Kerr modes with hopping on an infinite ladder with crossed diagonals

The a are boson annihilation operators, with no limit on the numbers n = a†a. H is the sum of h over all shifts of the site numbers by multiples of 2. Enclose the ground-state energy per cell, e₀, for
  (a) h = 3a₁†²a₁² + 3a₂†²a₂² − (6a₁ + 6a₂ + 3a₂†a₁ + 6a₃†a₁ + 4a₄†a₁ + 4a₃†a₂ + 6a₄†a₂ + h.c.)
  (b) h = a₁†²a₁² + a₂†²a₂² − (6a₁ + 6a₂ + a₂†a₁ + a₃†a₁ + a₄†a₁ + a₃†a₂ + a₄†a₂ + h.c.)
  (c) h = −8a₁†a₁ − 8a₂†a₂ + 2a₁†²a₁² + 2a₂†²a₂² − (3a₁ + 3a₂ + a₂†a₁ + a₃†a₁ + a₄†a₁ + a₃†a₂ + a₄†a₂ + h.c.)
  (d) h = 4a₁†a₁ + 4a₂†a₂ + a₁†²a₁² + a₂†²a₂² − (8a₁ + 8a₂ + 3a₂†a₁ + 4a₃†a₁ + a₄†a₁ + a₃†a₂ + 4a₄†a₂ + h.c.)

(a) With |A|² = A†A, put each term that changes the n's into a square:
  3|a₁ − a₂|² = 3a₁†a₁ + 3a₂†a₂ − (3a₂†a₁ + h.c.)
  6|a₁ − a₃|² = 6a₁†a₁ + 6a₃†a₃ − (6a₃†a₁ + h.c.)
  4|a₁ − a₄|² = 4a₁†a₁ + 4a₄†a₄ − (4a₄†a₁ + h.c.)
  4|a₂ − a₃|² = 4a₂†a₂ + 4a₃†a₃ − (4a₃†a₂ + h.c.)
  6|a₂ − a₄|² = 6a₂†a₂ + 6a₄†a₄ − (6a₄†a₂ + h.c.)
  3|−2 + a₁|² = 12 + 3a₁†a₁ − (6a₁ + h.c.)
  3|−2 + a₂|² = 12 + 3a₂†a₂ − (6a₂ + h.c.)
Since a†²a² = n(n − 1), what is left, up to shifts, is −24 and a function of each whole number n:
  3n₁(n₁ − 1) − 26n₁ ≥ −70, at n₁ = 5
  3n₂(n₂ − 1) − 26n₂ ≥ −70, at n₂ = 5
The squares are nonnegative, so adding all this gives e₀ ≥ −164.

For an upper bound, take coherent states with α = (2, 2) in every cell, which replace each a and a† by its α. Then ⟨h⟩ = 3·16 + 3·16 − 12·2 − 12·2 − 6·4 − 12·4 − 8·4 − 8·4 − 12·4 = −136.

Hence −164 ≤ e₀ ≤ −136, a gap of 21% of the trial energy's depth below the vacuum (at 0).

(b) Take
  |a₁ − a₂|² = a₁†a₁ + a₂†a₂ − (a₂†a₁ + h.c.)
  |a₁ − a₃|² = a₁†a₁ + a₃†a₃ − (a₃†a₁ + h.c.)
  |a₁ − a₄|² = a₁†a₁ + a₄†a₄ − (a₄†a₁ + h.c.)
  |a₂ − a₃|² = a₂†a₂ + a₃†a₃ − (a₃†a₂ + h.c.)
  |a₂ − a₄|² = a₂†a₂ + a₄†a₄ − (a₄†a₂ + h.c.)
  3|−2 + a₁|² = 12 + 3a₁†a₁ − (6a₁ + h.c.)
  3|−2 + a₂|² = 12 + 3a₂†a₂ − (6a₂ + h.c.)
What is left, up to shifts, is −24 and
  n₁(n₁ − 1) − 8n₁ ≥ −20, at n₁ = 4
  n₂(n₂ − 1) − 8n₂ ≥ −20, at n₂ = 4
So e₀ ≥ −64.

For an upper bound, take coherent states with α = (2, 2) in every cell. Then ⟨h⟩ = 16 + 16 − 12·2 − 12·2 − 2·4 − 2·4 − 2·4 − 2·4 − 2·4 = −56.

Hence −64 ≤ e₀ ≤ −56, a gap of 14% of the trial energy's depth below the vacuum (at 0).

(c) Take
  |a₁ − a₂|² = a₁†a₁ + a₂†a₂ − (a₂†a₁ + h.c.)
  |a₁ − a₃|² = a₁†a₁ + a₃†a₃ − (a₃†a₁ + h.c.)
  |a₁ − a₄|² = a₁†a₁ + a₄†a₄ − (a₄†a₁ + h.c.)
  |a₂ − a₃|² = a₂†a₂ + a₃†a₃ − (a₃†a₂ + h.c.)
  |a₂ − a₄|² = a₂†a₂ + a₄†a₄ − (a₄†a₂ + h.c.)
  (3/2)|−2 + a₁|² = 6 + (3/2)a₁†a₁ − (3a₁ + h.c.)
  (3/2)|−2 + a₂|² = 6 + (3/2)a₂†a₂ − (3a₂ + h.c.)
What is left, up to shifts, is −12 and
  2n₁(n₁ − 1) − (29/2)n₁ ≥ −34, at n₁ = 4
  2n₂(n₂ − 1) − (29/2)n₂ ≥ −34, at n₂ = 4
So e₀ ≥ −80.

For an upper bound, take coherent states with α = (2, 2) in every cell. Then ⟨h⟩ = −8·4 − 8·4 + 2·16 + 2·16 − 6·2 − 6·2 − 2·4 − 2·4 − 2·4 − 2·4 − 2·4 = −64.

Hence −80 ≤ e₀ ≤ −64, a gap of 25% of the trial energy's depth below the vacuum (at 0).

(d) Take
  3|a₁ − a₂|² = 3a₁†a₁ + 3a₂†a₂ − (3a₂†a₁ + h.c.)
  4|a₁ − a₃|² = 4a₁†a₁ + 4a₃†a₃ − (4a₃†a₁ + h.c.)
  |a₁ − a₄|² = a₁†a₁ + a₄†a₄ − (a₄†a₁ + h.c.)
  |a₂ − a₃|² = a₂†a₂ + a₃†a₃ − (a₃†a₂ + h.c.)
  4|a₂ − a₄|² = 4a₂†a₂ + 4a₄†a₄ − (4a₄†a₂ + h.c.)
  (4/5)|−5 + 2a₁|² = 20 + (16/5)a₁†a₁ − (8a₁ + h.c.)
  (4/5)|−5 + 2a₂|² = 20 + (16/5)a₂†a₂ − (8a₂ + h.c.)
What is left, up to shifts, is −40 and
  n₁(n₁ − 1) − (61/5)n₁ ≥ −217/5, at n₁ = 7
  n₂(n₂ − 1) − (61/5)n₂ ≥ −217/5, at n₂ = 7
So e₀ ≥ −634/5 = −126.8.

For an upper bound, take coherent states with α = (2.5, 2.5) in every cell. Then ⟨h⟩ = 4·6.25 + 4·6.25 + 39.0625 + 39.0625 − 16·2.5 − 16·2.5 − 6·6.25 − 8·6.25 − 2·6.25 − 2·6.25 − 8·6.25 = −114.375.

Hence −126.8 ≤ e₀ ≤ −114.375, a gap of 11% of the trial energy's depth below the vacuum (at 0).